Charge transfer with three strictly correlated electrons on 6 sites of a face-centred cubic lattice

A finite lattice model has three electrons, at most one per site. With coordinates in units of 1/√2, the sites are A (1,0,0), B (0,0,1), C (1,1,1), D (0,2,1), E (1,0,2), F (0,1,2). The Coulomb pair energy 36/r is rounded to w = 36, 25, 21 at squared distances r² = 1, 2, 3. For 0 ≤ x ≤ 0.55 the mean occupations are ρ = A 0.3 + x, B 0.35, C 0.5, D 1 − x, E 0.3 + x, F 0.55 − x. A plan is a mixture of configurations (lists of occupied sites) with these means, and V(x) is the least mean repulsion of any plan.

The pair energies are
   B  C  D  E  F
A 36 36 21 25 21
B    36 25 36 36
C       36 36 36
D          21 36
E             36

Lower bounds. For a potential u on the sites, let c be the least of repulsion minus summed u over the 20 configurations. Averaging over a plan gives V(x) ≥ c + Σ u_i ρ_i(x), a line of slope u_A + u_E − u_D − u_F. Each u below is optimal at the stated x, and a configuration that attains c is in brackets.
1. At x = 0, u = (0, 19, 30, 19, 15, 30) has c = 78 − 49 = 29 (ADF) and Σuρ = 61.65 − 34x, so V ≥ 90.65 − 34x.
2. At x = 0.55, u = (19, 30, 30, 0, 19, 15) has c = 108 − 79 = 29 (ABC) and Σuρ = 45.15 + 23x, so V ≥ 74.15 + 23x.
3. Lines 1 and 2 cross at x ≈ 0.29, where u = (0, 15, 26, 0, 11, 11) has c = 93 − 37 = 56 (ACF) and Σuρ = 27.6, so V ≥ 83.6.
4. Lines 1 and 3 cross at x ≈ 0.21, where u = (0, 15, 26, 11, 11, 22) has c = 93 − 48 = 45 (ACF) and Σuρ = 44.65 − 22x, so V ≥ 89.65 − 22x.
5. Lines 2 and 3 cross at x ≈ 0.41, where u = (11, 22, 30, 0, 11, 7) has c = 108 − 63 = 45 (ABC) and Σuρ = 33.15 + 15x, so V ≥ 78.15 + 15x.
6. Lines 3 and 5 cross at x ≈ 0.36, where u = (11, 26, 26, 0, 11, 11) has c = 108 − 63 = 45 (ABC) and Σuρ = 34.75 + 11x, so V ≥ 79.75 + 11x.

Upper bounds. At both ends, and wherever the highest line changes, a plan attains it:
x = 0: 0.3 ADF + 0.25 CDF + 0.2 BDE + 0.15 BCD + 0.1 CDE costs 0.3·78 + 0.25·108 + 0.2·82 + 0.15·97 + 0.1·93 = 90.65.
Lines 1 and 4, x = 1/12: 23/60 ADF + 4/15 CDE + 0.15 BCD + 7/60 BDE + 1/12 BCF costs (23/60)·78 + (4/15)·93 + 0.15·97 + (7/60)·82 + (1/12)·108 = 5269/60.
Lines 4 and 3, x = 6.05/22 = 0.275: 0.3 ADE + 0.275 ACF + 0.2 BDE + 0.15 BCD + 0.075 CDE costs 0.3·67 + 0.275·93 + 0.2·82 + 0.15·97 + 0.075·93 = 83.6.
Lines 3 and 6, x = 3.85/11 = 0.35: 0.45 ADE + 0.2 ACF + 0.15 BCD + 0.15 BCE + 0.05 BDE costs 0.45·67 + 0.2·93 + 0.15·97 + 0.15·108 + 0.05·82 = 83.6.
Lines 6 and 5, x = 1.6/4 = 0.4: 0.5 ADE + 0.2 BCE + 0.15 ACF + 0.1 BCD + 0.05 ABC costs 0.5·67 + 0.2·108 + 0.15·93 + 0.1·97 + 0.05·108 = 84.15.
Lines 5 and 2, x = 4/8 = 0.5: 0.5 ADE + 0.2 BCE + 0.15 ABC + 0.1 ACE + 0.05 ACF costs 0.5·67 + 0.2·108 + 0.15·108 + 0.1·97 + 0.05·93 = 85.65.
x = 0.55: 0.45 ADE + 0.2 ACE + 0.15 ABC + 0.15 BCE + 0.05 ABE costs 0.45·67 + 0.2·97 + 0.15·108 + 0.15·108 + 0.05·97 = 86.8.
Mixing neighbouring plans attains it in between, so V is exact throughout. Its greatest sag below its end-to-end chord is 5.13, and relative to that the largest gap was 54% with 2 lines, 29% with 3, 14% with 4 and 2.9% with 5.

At a kink two potentials are optimal, so their difference stops a combination of counts n from fluctuating:
x | slope | in every optimal plan
1/12 | −34 → −22 | n(A) − n(DF) = −1
0.275 | −22 → 0 | n(DF) = 1
0.35 | 0 → 11 | n(AB) = 1
0.4 | 11 → 15 | n(C) − n(BF) = 0
0.5 | 15 → 23 | n(CD) = 1
For any bias b between −22 and 0, V(x) − bx is least at x = 0.275.